Building a superpotential for a potential that changes its power, one function at a time

In the continuum in three dimensions, H = −∇² + V(r) (ħ = 1, mass ½), with V(r) = 0.5r arctan(r). Bound the lowest level E with ℓ = 0 and with ℓ = 1 by factorizing H. Errors are relative to the kinetic energy.

Bounds are rounded outwards (lower ones down, upper ones up). Errors come from the printed numbers, unless stated otherwise.

For ℓ = 0 and any φ(r), let A = d/dr − 1/r + φ. On reduced radial functions H = A†A + L, where L = V + φ′ + 2φ/r − φ², so E ≥ inf L (Barta), as A†A ≥ 0. If the solution of Au = 0 has a finite norm and energy, it gives the upper bound ⟨L⟩. Maximizing inf L is a convex problem. Of 32 candidate terms, each step adds the one that does best and can be rounded and proved in interval arithmetic, with near ties going to the shorter formula. A few of the others, picked by rank, are compared with it, using unrounded and uncertified optima. The tables give each step's bounds, L at a few radii, and the time to round and prove the lower bound. Errors are measured from the middle of the node count's interval.

1. Alone, r/(25 + r²) leaves an error of 7.0%. Using r e^(−0.04r²) instead would make it 1.2 times as large, and using r e^(−0.2r) instead would make it 1.5 times as large. With φ = 12.64r/(25 + r²), L = 0.5r arctan(r) + 37.92/(25 + r²) − 185.0496r²/(25 + r²)² ≥ 1.516, tightest at r ≈ 0 and 2.5. Here u = r (25 + r²)^(−6.32).
2. Adding r e^(−r²) removes 57% of the error. That gain would be 88% as large with r e^(−2r), 81% with e^(−r) and 70% with 1/r. With φ = 12.17r/(25 + r²) + 0.03r e^(−r²), L = 0.5r arctan(r) + 36.51/(25 + r²) − 172.4489r²/(25 + r²)² + 0.09e^(−r²) − 0.06r²e^(−r²) − 0.7302r²e^(−r²)/(25 + r²) − 0.0009r²e^(−2r²) ≥ 1.541, tightest at r ≈ 1.0 and 2.0. Here u = r (25 + r²)^(−6.085) exp(0.015e^(−r²)).
3. Adding r e^(−0.04r²) removes 80% of the error. That gain would be 55% as large with r/√(25 + r²), under 1% with e^(−r) and under 1% with a constant. With φ = 28r/(25 + r²) + 0.028r e^(−r²) − 0.6272r e^(−0.04r²), φ′ = −28(5 + r)(r − 5)/(25 + r²)² + 0.028(1 − 2r²)e^(−r²) + 0.025088(2r² − 25)e^(−0.04r²) and L ≥ 1.5563, tightest at r ≈ 0.99 and 2.3.

A validated node count gives 1.5600623 < E < 1.5600624, with a kinetic energy near 0.633.
step | lower | error | upper | error | L(0.3) | L(0.94) | L(1.6) | L(2.5) | L(4) | time
1 | 1.516 | 7.0% | 1.5620 | 0.31% | 1.529 | 1.576 | 1.562 | 1.517 | 1.815 | 20 ms
2 | 1.541 | 3.0% | 1.5642 | 0.65% | 1.549 | 1.543 | 1.543 | 1.552 | 1.901 | 40 ms
3 | 1.5563 | 0.59% | 1.560103 | 0.0064% | 1.5615 | 1.5565 | 1.5588 | 1.5575 | 1.6137 | 70 ms

Refitting without one term multiplies the final unrounded error by 8.5 (r/(25 + r²)), 10 (r e^(−r²)) and 5.1 (r e^(−0.04r²)). At step 3 the dual optimum (uncertified), the lowest-energy distribution that these terms can't rule out, puts probabilities 0.429, 0.566 and 0.005 at r ≈ 0.967, 2.28 and 6.38. Its ⟨r⟩ ≈ 1.74 and ⟨V⟩ ≈ 0.929 compare with the true 1.73 and 0.927.

For ℓ = 1, L = V + φ′ + 4φ/r − φ².

1. Alone, r e^(−0.1r) leaves an error of 1.0%. Using r/(25 + r²) instead would make it 6.6 times as large, and using r e^(−0.04r²) instead would make it 10 times as large. With φ = 0.4955r e^(−0.1r), L = 0.5r arctan(r) + 2.4775e^(−0.1r) − 0.04955r e^(−0.1r) − 0.24552025r²e^(−0.2r) ≥ 2.3861, tightest at r ≈ 0.78 and 3.0.
2. Adding r e^(−2r) removes 21% of the error. That gain would be 80% as large with e^(−2r). With φ = 0.493r e^(−0.1r) + 0.04r e^(−2r), L = 0.5r arctan(r) + 2.465e^(−0.1r) − 0.0493r e^(−0.1r) − 0.243049r²e^(−0.2r) + 0.2e^(−2r) − 0.08r e^(−2r) − 0.03944r²e^(−2.1r) − 0.0016r²e^(−4r) ≥ 2.3881, tightest at r ≈ 2.8.
3. Adding r e^(−0.04r²) removes 45% of the error. That gain would be 82% as large with r/(25 + r²). With φ = 0.53r e^(−0.1r) + 0.08r e^(−2r) − 0.0347r e^(−0.04r²), φ′ = 0.053(10 − r)e^(−0.1r) + 0.08(1 − 2r)e^(−2r) + 0.001388(2r² − 25)e^(−0.04r²) and L ≥ 2.3915, tightest at r ≈ 1.4 and 3.2.

A validated node count gives 2.39573 < E < 2.39574, with a kinetic energy near 0.935.
step | lower | error | upper | error | L(0.7) | L(1.6) | L(2.4) | L(3.3) | L(5) | time
1 | 2.3861 | 1.0% | u ∉ L² | – | 2.3868 | 2.3970 | 2.3914 | 2.3880 | 2.5279 | 20 ms
2 | 2.3881 | 0.82% | u ∉ L² | – | 2.4074 | 2.3907 | 2.3895 | 2.3930 | 2.5437 | 40 ms
3 | 2.3915 | 0.45% | u ∉ L² | – | 2.4394 | 2.3920 | 2.3946 | 2.3918 | 2.4594 | 60 ms

At step 3 the dual optimum (uncertified), the lowest-energy distribution that these terms can't rule out, puts probabilities 0.463 and 0.537 at r ≈ 1.45 and 3.30. Its ⟨r⟩ ≈ 2.44 and ⟨V⟩ ≈ 1.46 compare with the true 2.45 and 1.46.